⁸⁴Mo in the g9/2–d5/2 shell model with a surface delta force, spin 2

⁸⁴Mo is modelled as two protons and two neutrons outside an inert ⁸⁰Zr core, in the finite basis of the orbits 0g9/2 and 1d5/2 at ε = 0 and 3 MeV. They interact only through the surface delta force −4πA δ(Ω₁₂), with all radial integrals set to 1 and A = 0.4 MeV for pairs of isospin 0 and 0.3 MeV for isospin 1. Bound E, the lowest of the 104 levels with spin I = 2.

Bounds are rounded outwards (lower ones down, upper ones up). Gaps come from the printed numbers, and each set of other percentages is rounded to sum to 100%, counting any unlisted rest.

Diagonal elements of the interaction V, in MeV:
g9/2–g9/2, J = 0…9: −1.50, −1.03, −0.36, −0.45, −0.19, −0.36, −0.11, −0.40, −0.06, −0.73
g9/2–d5/2, J = 2…7: −0.76, −0.66, −0.08, −0.70, −0.02, −1.26 (T = 0) and −0.86, 0, −0.31, 0, −0.15, 0 (T = 1)
d5/2–d5/2, J = 0…5: −0.90, −0.65, −0.21, −0.37, −0.09, −0.57
Between J = 0 pairs in g9/2, d5/2, V ≈ [−1.50, −1.16; −1.16, −0.90].

Average over all determinants of protons (g9/2)², neutrons (g9/2)². Pair counts times means of the unrounded V, isospin 0 then 1, are 2.2·(−0.545) + 3.8·(−0.167) for g9/2–g9/2. With Σε = 0, this centroid, taken without regard to spin, is −1.83.

H is the sum over 6 pairs of V + (ε₁ + ε₂)/3, whose lowest eigenvalues, with their (J, T), are at least −1.944 (0, 1), −1.284 (1, 0), −1.038 (7, 0) and −0.858 (3, 0). So E ≥ 6·(−1.944) ≥ −11.67. By Yang's bound one pair state holds at most 4·30/(2·32) = 15/8 pairs, so filling the multiplets gives E ≥ (45/8)·(−1.944) + (3/8)·(−1.284) ≥ −11.42.

Minimizing ⟨H⟩ over two-body density matrices that obey necessary conditions gives a lower bound. Coupled to good angular momentum, the matrix has 44 entries, with ⟨I²⟩ = 6 (which fixes the spin only on average). D, Q and G require ⟨O†O⟩ ≥ 0 for O = aa, a†a† and a†a, and T1 and T2 require ⟨O†O + OO†⟩ ≥ 0 for a†a†a† and a†a†a, in blocks labelled by the rank and isospin of O. Where a row's optimum clearly violates a block not yet imposed, one is named.
conditions | blocks, largest size | E ≥ | gap | violated eigenvalue | time
D | 16, 3 | −9.06 | 98% | G(9, 0): −0.15 | 20 ms
DQ | 32, 3 | −9.06 | 98% | G(9, 0): −0.15 | 50 ms
DG | 36, 4 | −7.17 | 46% | T2(11/2, 1/2): −0.021 | 90 ms
DQG | 52, 4 | −7.17 | 46% | T2(11/2, 1/2): −0.021 | 90 ms
+T1 | 76, 16 | −7.17 | 46% | T2(11/2, 1/2): −0.021 | 0.2 s
+T2 | 103, 50 | −6.77 | 35% | – | 1 s
From above, diagonalization (1,070 states, 50 ms) gives −5.48. So −6.77 ≤ E ≤ −5.48 MeV, with the lower bound from the +T2 row, whose own certificate isn't printed. Gaps to that upper bound are shares of 3.65 MeV, the trial state's gain below the centroid.

In the trial state, the DQG certificate's squares make up its gap of 1.69 MeV (G 84%, D 16%). Of its 20 G blocks, these matter most. Listed, from unrounded values, are the lowest eigenvalue at the DQ optimum, the MeV lost if the block is dropped, its squares' value in the trial state, and the main transitions in its leading square.
block | eigenvalue | loss | value | transitions
(0, 1) | 0.06 | 0.40 | 0.01 | 52% g9/2→g9/2, 48% d5/2→d5/2
(3, 0) | −0.09 | 0.21 | 0.30 | 88% g9/2→g9/2, 7% d5/2→d5/2, 4% d5/2→g9/2
(9, 0) | −0.15 | 0.13 | 0.27 | 100% g9/2→g9/2
(7, 0) | −0.15 | 0.12 | 0.36 | 67% d5/2→g9/2, 21% g9/2→g9/2, 12% g9/2→d5/2
(5, 0) | −0.14 | 0.037 | 0.24 | 57% g9/2→g9/2, 30% d5/2→g9/2, 7% d5/2→d5/2
(1, 0) | −0.06 | 0.012 | 0.14 | 89% d5/2→d5/2, 11% g9/2→g9/2
(2, 0) | −0.09 | 0.0079 | 0.09 | 78% d5/2→g9/2, 22% g9/2→d5/2

The orbits' occupations (uncertified), and the number of pairs in the fullest J = 0 isotriplet:
optimum | g9/2 | d5/2 | pairs
DQ | 3.62 | 0.38 | 3.87
DQG | 3.54 | 0.46 | 2.10
+T1 | 3.54 | 0.46 | 2.10
+T2 | 3.57 | 0.43 | 1.84
diagonalization | 3.56 | 0.44 | 0.99

With ⟨H⟩ ≤ −5.48 added, the last rung proves that the lowest state has, on average, 2.64 to 4.00 nucleons in g9/2 and 0.00 to 1.36 in d5/2.